Quantum bond vibrations in a C₂₀H₁₄⁺ skeleton with one five-membered ring, one six-membered ring and two eight-membered rings

In a Su–Schrieffer–Heeger model without Coulomb terms, 19 π electrons in all, each of spin ½, move on 20 carbon atoms, bonded along 1–2–3–4–5–6–7–8–9–10–11–12–13–14–1, 4–20–19–6, 5–12, 7–18–17–16–15–8. The one-electron matrix h has −t on each of the 23 bonds, and each t is the coordinate of its own untruncated oscillator, with the potential (t − 1)²/κ and the quantum ω. In units of an unstrained bond's hopping, κ = 0.6 and ω = 0.05. Enclose the ground energy E, counted from the free oscillators' zero-point energy.

Bounds are rounded outwards (lower ones down, upper ones up), and both terms of a bond's energy are rounded so as to lower it. The tables' gaps come from the printed numbers.

At t = 1, det(x + h) = (x − 1)(x + 1)(x¹⁸ − 22x¹⁶ + 199x¹⁴ − 2x¹³ − 960x¹² + 28x¹¹ + 2672x¹⁰ − 150x⁹ − 4313x⁸ + 382x⁷ + 3811x⁶ − 460x⁵ − 1571x⁴ + 212x³ + 195x² − 8x − 4). The occupied Hückel levels are −2.493, −2.133, −1.851, −1.682, −1.456, −1.294, −1.000, −0.867, −0.543, −0.169, the last singly, which give −26.807. A Lewis structure that doubles 1–14, 2–3, 4–5, 6–7, 8–9, 10–11, 12–13, 15–16, 17–18, at t = 1.6, gives E ≤ −9·2.6 = −23.4.

At any geometry the electrons' energy is at least −tr|X| − μ, with X = h − μ, and tr|X| ≤ tr(A + XA⁻¹X)/2 for every matrix A > 0. That is quadratic in the t's, so H lies above a set of softened harmonic oscillators. For μ = 0 and a diagonal A, each atom adds −A/2. A bond gains −ct², with c the mean of 1/A on its two atoms, and its ground energy is −c/(1 − κc) + (ω/2)(√(1 − κc) − 1).
A = 2.1, as in McClelland's bound, gives E ≥ −20·1.05 − 23(0.6667 + 0.0039) = −36.4238. Better, take A = 2 on the 14 atoms with two bonds and 2.4 on the six atoms with three bonds:
ten bonds of type 2–2: c = 1/2, 1 − κc = 7/10, energy −0.7143 − 0.0041
eight bonds of type 2–3: c = 11/24, 1 − κc = 29/40, energy −0.6322 − 0.0038
five bonds of type 3–3: c = 5/12, 1 − κc = 3/4, energy −0.5556 − 0.0034
So E ≥ −(14·2 + 6·2.4)/2 − 10·0.7184 − 8·0.636 − 5·0.559 = −36.267.

From above, relaxing the bonds to t = 1 + κp, with p the bond order, moves the levels to −3.30, −2.88, −2.52, −2.31, −1.98, −1.73, −1.40, −1.20, −0.76, −0.24, at an elastic cost of 4.792. From the unrounded levels, that determinant gives E ≤ −31.583, and mixing in states with one phonon and one electron–hole pair gives E ≤ −31.624 (30 ms). The tables give upper minus lower bound relative to the upper bound's gain over Hückel, here 4.817. The choice A = |X|, with μ at the Fermi level, makes the inequality exact at one geometry, but here μ lies on the half-filled level, so |X| is singular. The first two rows are worked above, and the last bound is a separate certificate with a full matrix A.
A | E ≥ | gap
a number | −36.4238 | 100%
by number of bonds | −36.267 | 96%
optimized (40 ms) | −31.893 | 5.6%

The optimized A leaves frequencies of 0.23 to 0.86 times ω. Against the determinant it loses 0.310, 35% of that in the potential's minimum and 65% in zero-point energy, while the phonon admixture gains 0.041. Uncertified:
bonds | relaxed t | mean t in the lower bound
1–2, 9–10 | 1.41 | 1.40
1–14 | 1.33 | 1.33
2–3 | 1.36 | 1.36
3–4 | 1.37 | 1.36
4–5, 6–7 | 1.25 | 1.25
4–20 | 1.32 | 1.32
5–6 | 1.34 | 1.33
5–12 | 1.28 | 1.28
6–19 | 1.32 | 1.33
7–8 | 1.31 | 1.31
7–18, 10–11, 16–17 | 1.37 | 1.37
8–9, 12–13 | 1.30 | 1.30
8–15, 11–12 | 1.35 | 1.34
13–14, 19–20 | 1.43 | 1.43
15–16 | 1.42 | 1.42
17–18 | 1.41 | 1.41

one change | range of relaxed t | E ≥, optimized A | E ≤ | gap
ω = 0.03 | as above | −31.810 | −31.608 | 4.2%
ω = 0.3 | as above | −32.738 | −31.787 | 19%
ω = 0.5 | as above | −33.318 | −31.889 | 28%
ω = 1 | as above | −34.618 | −32.087 | 48%
κ = 0.1 | 1.04 to 1.07 | −27.685 | −27.609 | 9.5%
κ = 0.2 | 1.09 to 1.14 | −28.532 | −28.412 | 7.5%
κ = 0.3 | 1.13 to 1.21 | −29.374 | −29.215 | 6.6%
κ = 1.2 | 1.42 to 1.94 | −36.998 | −36.467 | 5.5%
κ = 1.5 | 1.48 to 2.23 | −39.623 | −38.920 | 5.8%